The 4dπ level of FeH²⁶⁺ at R = 0.2 bohr

An electron in ℝ³ has H = −½Δ − 26/r_A − 1/r_B in atomic units, with A and B fixed 0.2 apart. In ξ = (r_A+r_B)/0.2 and η = (r_B−r_A)/0.2, 4dπ has axial angular momentum m = 1, one node in ξ and one node in η. We enclose the 4dπ eigenvalue E.

Bounds are rounded outwards (lower ones down, upper ones up). Gaps and percentages come from the printed numbers, unless stated otherwise.

At R = 0 the level is the 4d state of charge 27, at −729/32. 3pπ and 4dπ never cross, so at large R they end at −338/9 (n = 3 on A) and −169/8 (n = 4 on A), 4dπ with parabolic numbers n₁ = 1, n₂ = 1. The united-atom series −729/32 − (3159/1120)R² estimates −22.894, without proof.

With E = −50p², 2r_Ar_B(H−E) splits into
X = −∂(ξ²−1)∂ + 1/(ξ²−1) + p²(ξ²−1) − 5.4ξ on ξ > 1 and Y = −∂(1−η²)∂ + 1/(1−η²) + p²(1−η²) − 5η on |η| < 1.
Let α be X's second eigenvalue, and β Y's second. Both grow with p, and they cancel at the p of 4dπ. So any p and λ with α ≥ λ ≥ −β prove E ≥ −50p², and the reverse inequalities prove the reverse.

For a lower bound take p = 0.677 and λ = −6.4, and put ν = 5.4/2p = 2700/677 and x = 1.354(ξ−1). Expand in Laguerre functions, f = √x e^(−x/2) Σ cₖLₖ⁽¹⁾(x), whose squared norms go as the binomials C(k+1,1). X is the diagonal 2.708(k+1) − ν(ν−1) − 5.4, plus D†D with D = x d/dx + x/2 − 2023/677, minus 0.677/(x+2.708). D†D is a sum of squares that link neighbouring k. The last term is −1/4 plus more squares, since f²x/(x+2.708) is the minimum of (f−d)² + xd²/2.708 over a second series d with coefficients dₖ. Dropping the squares that reach k ≥ 4 can only lower X + 6.4. It leaves a diagonal tail ≥ 2.37 and this form, exact in the proof and rounded here:
−8.459c₀² − 11.50c₁² − 9.130c₂² − 1.342c₃² + (2.488c₀ + 2c₁)² + 2(1.488c₁ + 3c₂)² + 3(0.4882c₂ + 4c₃)² + 0.25(c₀ − d₀)² + 0.5(c₁ − d₁)² + 0.75(c₂ − d₂)² + (c₃ − d₃)² + 0.1846(d₀ − d₁)² + 0.5539(d₁ − d₂)² + 1.108(d₂ − d₃)².
Gaussian elimination, here and below on the exact form, gives the pivots 0.435 (d₀), −2.16 (c₀), 1.17 (d₁), 8.40 (c₁), 2.13 (d₂), 0.783 (c₂), 1.48 (d₃), 3.67 (c₃). Each negative one counts an eigenvalue under λ, and with one negative pivot, α ≥ −6.4.

On series Σ (2l+1)uₗPₗ⁽¹⁾(η) of associated Legendre functions, Y − 6.4 has the form Σ C(l+1,2)[(2l+1)(l²+l−11.4)uₗ² + 5(l+2)(uₗ−uₗ₊₁)² + 0.458329(l+2)(l+3)(uₗ−uₗ₊₂)²/(2l+3)]. Dropping the squares that reach l ≥ 6 leaves a tail ≥ 30.6 and this symmetric 5×5 band matrix:
l | diagonal | to l+1 | to l+2 | pivot
1 | −12.10 | −15 | −1.100 | −12.1
2 | −2.071 | −60 | −3.929 | 16.5
3 | 245.5 | −150 | −9.167 | 37.5
4 | 1228 | −300 | – | 510
5 | 3378 | – | – | 3149
With one negative pivot, β ≥ 6.4 and E ≥ −50(0.677)² ≥ −22.92.

For an upper bound keep every square, but set the coefficients with k ≥ 4 or l ≥ 6 to zero, which can only raise α and β. At p = 0.673, λ = −6.5 and ν = 2700/673, X + 6.5 gives
−8.541c₀² − 11.70c₁² − 9.472c₂² − 1.861c₃² + (2.512c₀ + 2c₁)² + 2(1.512c₁ + 3c₂)² + 3(0.5119c₂ + 4c₃)² + 4(−0.4881c₃)² + 0.25(c₀ − d₀)² + 0.5(c₁ − d₁)² + 0.75(c₂ − d₂)² + (c₃ − d₃)² + 0.1857(d₀ − d₁)² + 0.5572(d₁ − d₂)² + 1.114(d₂ − d₃)² + 1.857d₃²,
with pivots 0.436 (d₀), −2.13 (c₀), 1.17 (d₁), 8.76 (c₁), 2.14 (d₂), 0.609 (c₂), 3.33 (d₃), −14.2 (c₃), so α < −6.5. Y − 6.5 gives Σ C(l+1,2)[(2l+1)(l²+l−11.5)uₗ² + 5(l+2)(uₗ−uₗ₊₁)² + 0.452929(l+2)(l+3)(uₗ−uₗ₊₂)²/(2l+3)]:
l | diagonal | to l+1 | to l+2 | pivot
1 | −12.41 | −15 | −1.087 | −12.4
2 | −3.618 | −60 | −3.882 | 14.5
3 | 241.1 | −150 | −9.059 | 3.86
4 | 1236 | −300 | – | −5887
5 | 3916 | – | – | 3975
With 2 negative pivots, β < 6.5 and E < −22.64.

Keeping N Laguerre and L Legendre terms, and tuning p, gives these bounds on E. The spreads are the distances between the two bounds on α, and on β, at the true p.
N | L | α spread | β spread | lower | upper | gap/(−E) | time
0 | 0 | – | – | −56.9 | none | – | 5 ms
3 | 3 | 0.5 | 0.9 | −24.8 | −22.4 | 11% | 8 ms
4 | 5 | 0.002 | 0.001 | −22.8031 | −22.7968 | 0.028% | 9 ms
5 | 7 | 0.0001 | 1×10⁻⁷ | −22.79967 | −22.79938 | 0.0013% | 9 ms
6 | 7 | 2×10⁻⁵ | 1×10⁻⁷ | −22.799602 | −22.799563 | 0.00017% | 8 ms
8 | 7 | 7×10⁻⁷ | 1×10⁻⁷ | −22.7995900 | −22.7995882 | 7.9×10⁻⁶% | 8 ms
The first row, with no squares, solves 8p + 2.7/p − 7.29/p² = 4.65. With long cuts but one whole group of squares omitted, the bound is −39.9 without 5(1−η) (75% too low), −33.5 without D†D (47% too low), −23.48 without p²(1−η²) (3.0% too low) and −23.06 without the differences of the dₖ (1.1% too low). The estimate −22.894 was 0.41% too low.

Uncertified, the eigenfunctions of X and Y for 4dπ have ⟨ξ⟩ = 3.978, ⟨ξ²⟩ = 23.80, ⟨η⟩ = −0.026 and ⟨η²⟩ = 0.346. So ⟨1/r_A⟩ = 10(3.978 − 0.026)/(23.80 − 0.346) = 1.69, ⟨1/r_B⟩ = 10(3.978 + 0.026)/(23.80 − 0.346) = 1.71. Their unrounded values give ⟨−½Δ⟩ = 22.7 and, by the virial theorem, dE/dR = 0.39.

Changing the number of η nodes from 1, cuts that reach a gap of 0.01% before rounding give:
level | ξ, η nodes | p | N | L | E
3pπ | 1, 0 | 0.89 | 5 | 5 | [−39.736, −39.734]
4dπ | 1, 1 | 0.68 | 5 | 6 | [−22.800, −22.799]
5fπ | 1, 2 | 0.54 | 6 | 6 | [−14.608, −14.607]
6gπ | 1, 3 | 0.45 | 8 | 7 | [−10.134, −10.133]
7hπ | 1, 4 | 0.39 | 11 | 7 | [−7.4426, −7.4418]